Six strictly correlated electrons in a row of three model atoms

On a continuous line, the density ρ is a sum of normalized peaks, with weights 3.5 for exp(−2|x|), 1.5 for exp(−1.5|x − 2|) and 1 for exp(−1.5|x − 6|). Pairs at distance d repel with w = 1/d. V is the least mean repulsion of any plan, a joint distribution of the six positions with density ρ.

Bounds on the repulsion are rounded outwards (lower ones down, upper ones up). Gaps come from the printed numbers.

Let N(x) be the mean number to the left of x. For falling, convex w, Seidl's plan is optimal (Colombo, De Pascale and Di Marino): draw t uniformly from (0, 1), and put the electrons where N(x) = t, t + 1, t + 2, t + 3, t + 4 and t + 5. It keeps the count in every interval as steady as whole numbers allow. Here the electrons' territories meet at x = −0.29, 0.06, 0.55, 1.79 and 4.14.

To bound its energy, cut t into K equal slices. Since w is convex, a pair's mean repulsion in a slice is at least w at its mean distance (Jensen), and at most the chord of w there, drawn across all distances that the positions' ranges allow (w at the least, if they are unbounded). For K = 5, with the chords from unrounded positions:
t | ranges of the positions | mean positions | repulsion ≥ | ≤
0 to 0.2 | −∞ to −1.10, −0.29 to −0.20, 0.06 to 0.13, 0.55 to 0.72, 1.79 to 1.98, 4.14 to 5.40 | −1.609, −0.245, 0.097, 0.632, 1.891, 4.911 | 10.92 | 12.31
0.2 to 0.4 | −1.10 to −0.75, −0.20 to −0.12, 0.13 to 0.21, 0.72 to 0.96, 1.98 to 2.17, 5.40 to 5.86 | −0.908, −0.161, 0.169, 0.836, 2.074, 5.654 | 11.48 | 11.97
0.4 to 0.6 | −0.75 to −0.55, −0.12 to −0.06, 0.21 to 0.30, 0.96 to 1.25, 2.17 to 2.44, 5.86 to 6.15 | −0.644, −0.088, 0.254, 1.101, 2.296, 6.003 | 11.47 | 11.94
0.6 to 0.8 | −0.55 to −0.40, −0.06 to 0.00, 0.30 to 0.41, 1.25 to 1.54, 2.44 to 2.88, 6.15 to 6.61 | −0.473, −0.025, 0.354, 1.400, 2.636, 6.356 | 11.15 | 11.59
0.8 to 1 | −0.40 to −0.29, 0.00 to 0.06, 0.41 to 0.55, 1.54 to 1.79, 2.88 to 4.14, 6.61 to ∞ | −0.3461, 0.0330, 0.4767, 1.6726, 3.3727, 7.2800 | 10.40 | 11.10

Averaging over the slices, with the last upper bound standing for V in gap/V:
K | V ≥ | V ≤ | gap/V | time
1 | 10.4 | no bound | – | 0.01 s
2 | 10.9 | 15.6 | 42% | 0.02 s
5 | 11.084 | 11.782 | 6.3% | 0.04 s
20 | 11.132 | 11.190 | 0.52% | 0.2 s
100 | 11.1373 | 11.1416 | 0.039% | 0.8 s
500 | 11.13768 | 11.13813 | 0.0040% | 4 s

The dual certificate is the Kantorovich potential u, whose slope at x is the leftward force from the other electrons when one is at x. With u(−∞) = 0, uncertified and from unrounded positions:
x | ρ | N(x) | the others | u′ | u
−2 | 0.067 | 0.034 | −0.3, 0.1, 0.6, 1.8, 4.5 | 0.81 | 1.88
−1 | 0.49 | 0.245 | −0.2, 0.1, 0.8, 2.0, 5.5 | 2.70 | 3.37
0 | 3.6 | 1.787 | −0.4, 0.4, 1.5, 2.8, 6.6 | 0.84 | 9.29
1 | 0.73 | 3.431 | −0.7, −0.1, 0.2, 2.2, 5.9 | −2.07 | 4.42
2 | 1.2 | 4.219 | −1.1, −0.2, 0.1, 0.7, 5.5 | −1.15 | 3.25
3 | 0.27 | 4.834 | −0.4, 0.0, 0.4, 1.6, 6.7 | −0.78 | 2.20
4 | 0.095 | 4.987 | −0.3, 0.1, 0.5, 1.8, 8.4 | −0.35 | 1.67
5 | 0.18 | 5.103 | −1.4, −0.2, 0.1, 0.6, 1.9 | −0.26 | 1.35
6 | 0.75 | 5.498 | −0.6, −0.1, 0.3, 1.1, 2.3 | −0.19 | 1.13
7 | 0.17 | 5.888 | −0.4, 0.0, 0.5, 1.7, 3.2 | −0.17 | 0.95
8 | 0.037 | 5.975 | −0.3, 0.1, 0.5, 1.8, 3.9 | −0.13 | 0.80

Moving the peaks, with their shapes fixed (K = 200):
centres | V ≥ | V ≤
0, 1, 3 | 15.1367 | 15.1388
0, 1.5, 4.5 | 12.6445 | 12.6463
0, 3, 9 | 9.5422 | 9.5437
0, 4, 12 | 8.7907 | 8.7922